Three charges: a lower bound from the local energy, built term by term

Particles 1, 2 and 3 move with masses 1, 1 and 1 and charges −1, −1 and 4, and their centre of mass is at rest. The distances of 1 and 2 from 3 are a and b, and from each other u. Throughout, ∇² stands for Σ∇ᵢ²/mᵢ and ∇f·∇g for Σ∇ᵢf·∇ᵢg/mᵢ, summed over the moving particles. E is the ground-state energy. In units with ħ = 1, in which the Coulomb energy of unit charges at unit distance is 1,
  H = −∇²/2 + V, with V = −4/a − 4/b + 1/u.
A large variational calculation gives E ≈ −7.05699 (computed), and the continuum starts at −4. The task is to prove a lower bound without a basis set.

The configurations are |a − b| ≤ u ≤ a + b. The cosines of the triangle's angles at 1, 2 and 3 are c₁ = (a² + u² − b²)/(2au), c₂ = (b² + u² − a²)/(2bu) and c = (a² + b² − u²)/(2ab). The lowest state is unique and has no nodes, so it is a function of a, b and u that is symmetric in a and b. With Δ = ∇²,
  |∇a|² = 2, |∇b|² = 2, |∇u|² = 2, ∇a·∇b = c, ∇a·∇u = c₁, ∇b·∇u = c₂, Δa = 4/a, Δb = 4/b, Δu = 4/u.

The local energy of φ = exp(−S) is
  W = Hφ/φ = V + ΔS/2 − |∇S|²/2.
For any state ψ of this form, integration by parts gives ⟨ψ|H − W|ψ⟩ = ∫|∇ψ − ψ∇φ/φ|²/2 ≥ 0, so E ≥ inf W (Barta's inequality). Here S must be finite inside the region. It may have cusps, but no kink across a surface, which would add a delta function to W. W is concave in the coefficients of S, so optimizing them is a convex problem with one constraint for each configuration, and only a few constraints are active. Adding a multiple of f to S changes W at the rate Δf/2 − ∇S·∇f. It can raise the best bound by at most its coefficient times the sum of these rates, weighted by the active constraints' Lagrange multipliers. Limits are for ε → 0⁺. Where W diverges, the constraint is that its leading coefficient is not negative, and the rates are those of that coefficient. The rates use the printed coefficients. Multipliers and optimized values are only computed. The multipliers add up to 1, apart from those where W diverges, and negligible ones are left out. “Proved” means that W ≥ the bound, with its denominators cleared, was verified rigorously for all configurations by Bernstein subdivision. Proved bounds are rounded down, and the gaps and their percentages come from the bounds and E as printed.

Start with S = α(a + b) + βu, for which
  W = 2(α − 2)/a + 2(α − 2)/b + (2β + 1)/u − 2α² − β² − α²c − αβc₁ − αβc₂.
With β = 0 and α = 2, E ≥ −12 is proved, which leaves a gap of 4.9 to the computed E.
At the optimum, the active constraints are:
  (1) a = 1/ε + 1, b = 1, u = 1/ε (particle 1 far away, in line on the same side of 3): W → −3α² − β² + 2α − 4, multiplier 1
  (2) a = 1 + ε, b = ε, u = 1 (particle 2 at 3, in line on the same side of 3): εW → 2α − 4, multiplier 5
Constraint (1) lies on a = 1/ε + b, u = 1/ε, where
  W → 2(α − 2)/b − (1.5α + 0.5β)² − 3(α − β)²/4.

Each new term comes from a scan of simple ones, with constants sized from the variational wave function. Every candidate in turn is added, with all the coefficients roughly optimized, and one is picked by how much of the gap it closes, with a penalty for a long Δf. The other candidates shown are sampled afterwards, favouring those that gain, but leaving out any that beat it or nearly tie. Pairs of the candidates shown are tried too, though some may be skipped. A pair is kept only if it looks clearly better than those tried that include the term picked and have no tiny coefficient. The search also tries dropping a term that it added earlier, or changing any constant in it. These tries are reported only when they are adopted.

Round 1. About 110 candidates are tried for a term γf, including these:
  f = (a − u)²/(0.5 + a + u)³ + (b − u)²/(0.5 + b + u)³.
  f = ab/(a + b), Δf = 2(2a⁴ + a³b + ab³ − abu² + 2b⁴)/(ab(a + b)³).
  f = b²/(a + u) + a²/(b + u), Δf = 12/(a + u) − 4b²/(a(a + u)²) − 4b²/(u(a + u)²) − 4b(c + c₂)/(a + u)² + 4b²(2 + c₁)/(a + u)³ + 12/(b + u) − 4a²/(b(b + u)²) − 4a²/(u(b + u)²) − 4a(c + c₁)/(b + u)² + 4a²(2 + c₂)/(b + u)³.
  f = a²/(3 + a + b + u) + b²/(3 + a + b + u).
  f = (a − b)²/(0.5 + a + b), Δf = 8(a − b)/(a(0.5 + a + b)) − 8(a − b)/(b(0.5 + a + b)) + 4(2 − c)/(0.5 + a + b) − 4(a − b)²/(a(0.5 + a + b)²) − 4(a − b)²/(b(0.5 + a + b)²) + 4(2 + c)(a − b)²/(0.5 + a + b)³.
  f = u²/(1 + a + b + u), Δf = 12/(1 + a + b + u) − 4u²/(a(1 + a + b + u)²) − 4u²/(b(1 + a + b + u)²) − 4u(3 + c₁ + c₂)/(1 + a + b + u)² + 4u²(3 + c + c₁ + c₂)/(1 + a + b + u)³.
  f = ab/(a + b + u), Δf = 4a/(b(a + b + u)) + 4b/(a(a + b + u)) + 2c/(a + b + u) − 2a(4 + c + c₂)/(a + b + u)² − 4ab/(u(a + b + u)²) − 2b(4 + c + c₁)/(a + b + u)² + 4ab(3 + c + c₁ + c₂)/(a + b + u)³.
The rates are left out, because not all their weighted sums are reliable.
With all the coefficients optimized again:
  f | best γ | bound
  (a − u)²/(0.5 + a + u)³ + (b − u)²/(0.5 + b + u)³ | no gain (meaning under about 1% of what is left to gain)
  ab/(a + b) | 0.41 | −10.4
  b²/(a + u) + a²/(b + u) | −0.20 | −10.0
  a²/(3 + a + b + u) + b²/(3 + a + b + u) | −1.5 | −8.4
  (a − b)²/(0.5 + a + b) | no gain
  u²/(1 + a + b + u) | no gain
  ab/(a + b + u) | 0.74 | −10.4
Keep a²/(3 + a + b + u) + b²/(3 + a + b + u), so that S = α(a + b) + βu + γ(a²/(3 + a + b + u) + b²/(3 + a + b + u)).
With γ = −1.5, β = 0.55 and α = 2.04, E ≥ −8.43 is proved, which leaves a gap of 1.4.
At the optimum, the active constraints are:
  (1) a = 1, b = 0.19, u = 0.81 (in line on the same side of 3): multiplier 0.73
  (2) a = 1/ε² + 0.5/ε, b = 0.5/ε, u = 1/ε² + 1/ε (both far away, in line on opposite sides of 3): W → −α² − 2αβ − β² − 3γ²/4, multiplier 0.24
  (3) a = 1/ε² + 1/ε, b = 1/ε, u = 1/ε² (both far away, in line on the same side of 3): W → −3α² − 3αγ/2 − β² − βγ/2 − γ²/4, multiplier 0.03

Round 2. About 100 candidates are tried for a term δf, including these:
  f = ln(5 + u²), Δf = 12/(5 + u²) − 8u²/(5 + u²)².
  f = b(a − u)/(5 + a + u) + a(b − u)/(5 + b + u).
  f = ln(3 + u), Δf = 4/(u(3 + u)) − 2/(3 + u)².
  f = ln(0.5 + u²), Δf = 12/(0.5 + u²) − 8u²/(0.5 + u²)².
  f = ln(5 + a + b), Δf = 4/(a(5 + a + b)) + 4/(b(5 + a + b)) − 2(2 + c)/(5 + a + b)².
  f = ln(1 + u), Δf = 4/(u(1 + u)) − 2/(1 + u)².
With all the coefficients optimized again:
  f | rates at (1), (2), (3) | weighted sum | best δ | bound
  ln(5 + u²) | 0.77, 0, 0 | 0.56 | 1.3 | −7.92
  b(a − u)/(5 + a + u) + a(b − u)/(5 + b + u) | 1.5, −9.3, −4.5 | −1.3 | −0.14 | −8.28
  ln(3 + u) | 0.39, 0, 0 | 0.28 | 0.72 | −8.26
  ln(0.5 + u²) | 2.2, 0, 0 | 1.6 | 0.16 | −8.24
  ln(5 + a + b) | 0.25, 0, 0 | 0.18 | 1.2 | −8.28
  ln(1 + u) | 0.65, 0, 0 | 0.47 | 0.29 | −8.30
Keep ln(5 + u²), so that S = α(a + b) + βu + γ(a²/(3 + a + b + u) + b²/(3 + a + b + u)) + δ ln(5 + u²).
With δ = 1.3, γ = −1.9, β = 0.16 and α = 2.08, E ≥ −7.95 is proved, which leaves a gap of 0.89.
At the optimum, the active constraints are:
  (1) a = 1.56, b = 0.65, u = 1.63 (84° apart as seen from 3): multiplier 0.51
  (2) a = 0.69, b = 0.16, u = 0.53 (in line on the same side of 3): multiplier 0.42
  (3) a = 1/ε² + 0.5/ε, b = 0.5/ε, u = 1/ε² + 1/ε (both far away, in line on opposite sides of 3): W → −α² − 2αβ − β² − 3γ²/4, multiplier 0.07

Round 3. About 100 candidates are tried for a term ηf, including these:
  f = (a − b)²/(0.3 + u), Δf = 8(a − b)/(a(0.3 + u)) − 8(a − b)/(b(0.3 + u)) + 4(2 − c)/(0.3 + u) − 4(a − b)²/(u(0.3 + u)²) + 4(a − b)(c₂ − c₁)/(0.3 + u)² + 4(a − b)²/(0.3 + u)³.
  f = ln(5 + a + b).
  f = ab/(0.5 + a + b), Δf = 4a/(b(0.5 + a + b)) + 4b/(a(0.5 + a + b)) + 2c/(0.5 + a + b) − 2a(4 + c)/(0.5 + a + b)² − 2b(4 + c)/(0.5 + a + b)² + 4ab(2 + c)/(0.5 + a + b)³.
  f = ab/(1 + a + b + u), Δf = 4a/(b(1 + a + b + u)) + 4b/(a(1 + a + b + u)) + 2c/(1 + a + b + u) − 2a(4 + c + c₂)/(1 + a + b + u)² − 4ab/(u(1 + a + b + u)²) − 2b(4 + c + c₁)/(1 + a + b + u)² + 4ab(3 + c + c₁ + c₂)/(1 + a + b + u)³.
  f = au/(1 + a + b + u) + bu/(1 + a + b + u).
With all the coefficients optimized again:
  f | rates at (1), (2), (3) | weighted sum | best η | bound
  (a − b)²/(0.3 + u) | 1.1, −14, 16 | −4.2 | −0.054 | −7.78
  ln(5 + a + b) | −0.50, 0.74, 0 | 0.056 | 0.38 | −7.91
  ab/(0.5 + a + b) | −1.0, 2.8, −5.1 | 0.31 | 0.11 | −7.90
  ab/(1 + a + b + u) | −0.53, 2.0, −2.5 | 0.39 | 0.25 | −7.84
  au/(1 + a + b + u) + bu/(1 + a + b + u) | −1.4, 1.0, −2.2 | −0.45 | −1.6 | −7.35
Keep au/(1 + a + b + u) + bu/(1 + a + b + u), so that S = α(a + b) + βu + γ(a²/(3 + a + b + u) + b²/(3 + a + b + u)) + δ ln(5 + u²) + η(au/(1 + a + b + u) + bu/(1 + a + b + u)).
With η = −1.6, δ = 1.4, γ = −1.7, β = 0.506 and α = 2.3, E ≥ −7.36 is proved, which leaves a gap of 0.30.
At the optimum, the active constraints are:
  (1) a = 0.86, b = 0.33, u = 0.76 (61° apart as seen from 3): multiplier 0.67
  (2) a = 1.46, b = 0.33, u = 1.55 (100° apart as seen from 3): multiplier 0.33
  (3) a = 2 + ε, b = 2, u = ε (particles 1 and 2 together): εW → 2β − 16γ/49 + 8η/5 + 1, multiplier 0.21

Round 4. About 100 candidates are tried for a term ζf, including these:
  f = ln(0.5 + a² + b²), Δf = 16(3 + 3a² + 3b² + u²)/(1 + 2a² + 2b²)².
  f = ln(5 + a² + u²) + ln(5 + b² + u²), Δf = 24/(5 + a² + u²) − 8a²/(5 + a² + u²)² − 8u²/(5 + a² + u²)² − 8auc₁/(5 + a² + u²)² + 24/(5 + b² + u²) − 8b²/(5 + b² + u²)² − 8u²/(5 + b² + u²)² − 8buc₂/(5 + b² + u²)².
  f = u²/(0.3 + u), Δf = 12/(0.3 + u) − 12u/(0.3 + u)² + 4u²/(0.3 + u)³.
  f = au/(3 + a + b + u) + bu/(3 + a + b + u).
With all the coefficients optimized again:
  f | rates at (1), (2), (3) | weighted sum | best ζ | bound
  ln(0.5 + a² + b²) | −1.0, −0.87, 0 | −0.96 | −0.066 | −7.307
  ln(5 + a² + u²) + ln(5 + b² + u²) | 0.94, −1.4, 0 | 0.17 | 0.62 | −7.271
  u²/(0.3 + u) | 0.60, −2.1, 0 | −0.29 | −0.086 | −7.332
  au/(3 + a + b + u) + bu/(3 + a + b + u) | −0.0382, −0.396, 1.14 | 0.083 | 0.91 | −7.287
Keep ln(5 + a² + u²) + ln(5 + b² + u²), so that S = α(a + b) + βu + γ(a²/(3 + a + b + u) + b²/(3 + a + b + u)) + δ ln(5 + u²) + η(au/(1 + a + b + u) + bu/(1 + a + b + u)) + ζ(ln(5 + a² + u²) + ln(5 + b² + u²)).
With ζ = 0.6, η = −1.62, δ = 0.38, γ = −2.19, β = 0.443 and α = 2.285, E ≥ −7.28 is proved, which leaves a gap of 0.22.
At the optimum, the active constraints are:
  (1) a = 0.81, b = 0.26, u = 0.65 (44° apart as seen from 3): multiplier 0.45
  (2) a = 1.27, b = 0.55, u = 1.28 (79° apart as seen from 3): multiplier 0.34
  (3) a = 1.5, b = 0.22, u = 1.72 (in line on opposite sides of 3): multiplier 0.16
  (4) a = 1.5, b = 1.3, u = 0.2 (in line on the same side of 3): multiplier 0.03
  (5) a = 1/ε² + 0.5/ε, b = 0.5/ε, u = 1/ε² + 1/ε (both far away, in line on opposite sides of 3): W → −α² − 2αβ − αη − β² − βη − 3γ²/4 − η²/4, multiplier 0.02

Round 5. About 90 candidates are tried for a term κf, including these:
  f = ab/(a + b + u).
  f = ln(1 + a + b + u), Δf = 4/(a(1 + a + b + u)) + 4/(b(1 + a + b + u)) + 4/(u(1 + a + b + u)) − 2(3 + c + c₁ + c₂)/(1 + a + b + u)².
  f = ab/(0.5 + a + b).
  f = (a − b)²/(2 + a + b)², Δf = 8(a − b)/(a(2 + a + b)²) − 8(a − b)/(b(2 + a + b)²) + 4(2 − c)/(2 + a + b)² − 8(a − b)²/(a(2 + a + b)³) − 8(a − b)²/(b(2 + a + b)³) + 12(2 + c)(a − b)²/(2 + a + b)⁴.
With all the coefficients optimized again:
  f | rates at (1), (2), (3), (4), (5) | weighted sum | best κ | bound
  ab/(a + b + u) | 0.68, −0.50, 1.9, −4.2, −2.6 | 0.26 | 0.40 | −7.219
  ln(1 + a + b + u) | 0.30, −1.2, 0.29, 0.57, 0 | −0.21 | −0.065 | −7.265
  ab/(0.5 + a + b) | 0.64, −0.81, 2.7, −2.0, −5.2 | 0.28 | 0.28 | −7.238
  (a − b)²/(2 + a + b)² | −0.30, 0.16, −0.91, 0.10, 0 | −0.22 | −0.42 | −7.241
Keep ab/(a + b + u), so that S = α(a + b) + βu + γ(a²/(3 + a + b + u) + b²/(3 + a + b + u)) + δ ln(5 + u²) + η(au/(1 + a + b + u) + bu/(1 + a + b + u)) + ζ(ln(5 + a² + u²) + ln(5 + b² + u²)) + κab/(a + b + u).
With κ = 0.4, ζ = 0.6, η = −1.3, δ = 0.44, γ = −1.8, β = 0.355 and α = 2.04, E ≥ −7.223 is proved, which leaves a gap of 0.17.
At the optimum, the active constraints are:
  (1) a = 1.39, b = 0.48, u = 1.42 (84° apart as seen from 3): multiplier 0.55
  (2) a = 0.59, b = 0.23, u = 0.58 (76° apart as seen from 3): multiplier 0.38
  (3) a = 1.67, b = 1.4, u = 0.27 (in line on the same side of 3): multiplier 0.06
  (4) a = 1.5, b = 1.1, u = 1.4 (63° apart as seen from 3): multiplier 0.01

Round 6. About 60 candidates are tried for a term νf, including these:
  f = u²/(a + b), Δf = 12/(a + b) − 4u²/(a(a + b)²) − 4u²/(b(a + b)²) − 4u(c₁ + c₂)/(a + b)² + 4u²(2 + c)/(a + b)³.
  f = u²/(10 + a + b + u), Δf = 12/(10 + a + b + u) − 4u²/(a(10 + a + b + u)²) − 4u²/(b(10 + a + b + u)²) − 4u(3 + c₁ + c₂)/(10 + a + b + u)² + 4u²(3 + c + c₁ + c₂)/(10 + a + b + u)³.
  f = ln(3 + a + b + u), Δf = 4/(a(3 + a + b + u)) + 4/(b(3 + a + b + u)) + 4/(u(3 + a + b + u)) − 2(3 + c + c₁ + c₂)/(3 + a + b + u)².
  f = u²/(1 + a + b + u).
  f = ln(1 + a + b + u).
  f = au/(10 + a + b + u) + bu/(10 + a + b + u).
With all the coefficients optimized again:
  f | rates at (1), (2), (3), (4) | weighted sum | best ν | bound
  u²/(a + b) | 0.097, 2.7, 2.1, 1.1 | 1.2 | 0.026 | −7.204
  u²/(10 + a + b + u) | −0.19, 0.24, 0.47, −0.066 | 0.014 | 0.40 | −7.215
  ln(3 + a + b + u) | −0.65, 0.91, −0.026, −1.0 | −0.023 | no gain
  u²/(1 + a + b + u) | −0.47, 0.60, 1.4, 0.042 | 0.054 | 0.57 | −7.200
  ln(1 + a + b + u) | −1.0, 1.3, −0.10, −1.5 | −0.077 | −0.093 | −7.215
  au/(10 + a + b + u) + bu/(10 + a + b + u) | −0.345, 0.310, 1.66, −0.617 | 0.021 | 0.20 | −7.216
Keep u²/(1 + a + b + u), so that S = α(a + b) + βu + γ(a²/(3 + a + b + u) + b²/(3 + a + b + u)) + δ ln(5 + u²) + η(au/(1 + a + b + u) + bu/(1 + a + b + u)) + ζ(ln(5 + a² + u²) + ln(5 + b² + u²)) + κab/(a + b + u) + νu²/(1 + a + b + u).
With ν = 0.6, κ = 0.6, ζ = 0.5, η = −0.76, δ = 0.2, γ = −1.5, β = 0.047 and α = 1.913, E ≥ −7.204 is proved, which leaves a gap of 0.15.
At the optimum, the active constraints are:
  (1) a = 1.38, b = 0.53, u = 1.28 (68° apart as seen from 3): multiplier 0.46
  (2) a = 0.52, b = 0.29, u = 0.49 (68° apart as seen from 3): multiplier 0.3
  (3) a = 1.57, b = 0.2, u = 1.77 (in line on opposite sides of 3): multiplier 0.15
  (4) a = 1.69, b = 1.22, u = 0.47 (in line on the same side of 3): multiplier 0.06
  (5) a = 0.34, b = 0.34, u = 0.42 (76° apart as seen from 3): multiplier 0.03

Round 7. The term ln(5 + u²) now adds little, as the others alone can reach −7.202.
Drop it, so that S = α(a + b) + βu + γ(a²/(3 + a + b + u) + b²/(3 + a + b + u)) + η(au/(1 + a + b + u) + bu/(1 + a + b + u)) + ζ(ln(5 + a² + u²) + ln(5 + b² + u²)) + κab/(a + b + u) + νu²/(1 + a + b + u).
With ν = 0.7, κ = 0.6, ζ = 0.56, η = −0.7, γ = −1.59, β = 0.009 and α = 1.919, E ≥ −7.207 is proved, which leaves a gap of 0.15.
At the optimum, the active constraints are:
  (1) a = 0.54, b = 0.3, u = 0.49 (64° apart as seen from 3): multiplier 0.419
  (2) a = 1.53, b = 1.15, u = 1.15 (48° apart as seen from 3): multiplier 0.29
  (3) a = 1.585, b = 0.205, u = 1.79 (in line on opposite sides of 3): multiplier 0.2
  (4) a = 1.28, b = 0.52, u = 1.18 (67° apart as seen from 3): multiplier 0.09
  (5) a = 0.4, b = 0.3, u = 0.4 (68° apart as seen from 3): multiplier 0.001

Round 8. About 80 candidates are tried for a term δf, including these:
  f = u²/(5 + a + b)², Δf = 12/(5 + a + b)² − 8u²/(a(5 + a + b)³) − 8u²/(b(5 + a + b)³) − 8u(c₁ + c₂)/(5 + a + b)³ + 12u²(2 + c)/(5 + a + b)⁴.
  f = u²/(3 + a + b + u), Δf = 12/(3 + a + b + u) − 4u²/(a(3 + a + b + u)²) − 4u²/(b(3 + a + b + u)²) − 4u(3 + c₁ + c₂)/(3 + a + b + u)² + 4u²(3 + c + c₁ + c₂)/(3 + a + b + u)³.
  f = ab/(5 + a + b)², Δf = 4a/(b(5 + a + b)²) + 4b/(a(5 + a + b)²) + 2c/(5 + a + b)² − 4a(4 + c)/(5 + a + b)³ − 4b(4 + c)/(5 + a + b)³ + 12ab(2 + c)/(5 + a + b)⁴.
  f = ab/(0.5 + a + b).
  f = u/(0.5 + a + b), Δf = 4/(u(0.5 + a + b)) − 2(c₁ + c₂)/(0.5 + a + b)² − 4u/(a(0.5 + a + b)²) − 4u/(b(0.5 + a + b)²) + 4u(2 + c)/(0.5 + a + b)³.
  f = abu/(10 + a + b + u)³.
With all the coefficients optimized again:
  f | rates at (1), (2), (3), (4), (5) | weighted sum | best δ | bound
  u²/(5 + a + b)² | 0.105, 0.0578, −0.399, 0.0282, 0.115 | −0.016 | −0.71 | −7.195
  u²/(3 + a + b + u) | 0.735, 0.291, −2.07, 0.0605, 0.833 | −0.015 | −0.46 | −7.195
  ab/(5 + a + b)² | 0.022, −0.10, 0.17, −0.041, 0.027 | 0.011 | 5.8 | −7.169
  ab/(0.5 + a + b) | 0.13, −1.6, 3.2, −0.80, 0.19 | 0.16 | 0.19 | −7.187
  u/(0.5 + a + b) | 1.5, 0.72, −3.8, 0.62, 1.7 | 0.13 | 0.16 | −7.189
  abu/(10 + a + b + u)³ | 0.00061, −0.0029, 0.0059, −0.0011, 0.00068 | 0.00050 | 67 | −7.181
Keep ab/(5 + a + b)², so that S = α(a + b) + βu + γ(a²/(3 + a + b + u) + b²/(3 + a + b + u)) + η(au/(1 + a + b + u) + bu/(1 + a + b + u)) + ζ(ln(5 + a² + u²) + ln(5 + b² + u²)) + κab/(a + b + u) + νu²/(1 + a + b + u) + δab/(5 + a + b)².
With δ = 6, ν = 1.17, κ = 0.35, ζ = 0.37, η = −0.52, γ = −1.44, β = −0.178 and α = 1.893, E ≥ −7.172 is proved, which leaves a gap of 0.12.

In all, S = 1.893(a + b) − 0.178u − 1.44(a²/(3 + a + b + u) + b²/(3 + a + b + u)) − 0.52(au/(1 + a + b + u) + bu/(1 + a + b + u)) + 0.37(ln(5 + a² + u²) + ln(5 + b² + u²)) + 0.35ab/(a + b + u) + 1.17u²/(1 + a + b + u) + 6ab/(5 + a + b)²
gives E ≥ −7.172. The gap is 2.3% of the first one, and 3.8% of the binding energy. Optimized, all the terms give −7.169, and leaving out one that was added earlier would give:
  without a²/(3 + a + b + u) + b²/(3 + a + b + u): −9.9
  without au/(1 + a + b + u) + bu/(1 + a + b + u): −7.37
  without ln(5 + a² + u²) + ln(5 + b² + u²): −7.31
  without ab/(a + b + u): −7.215
  without u²/(1 + a + b + u): −7.229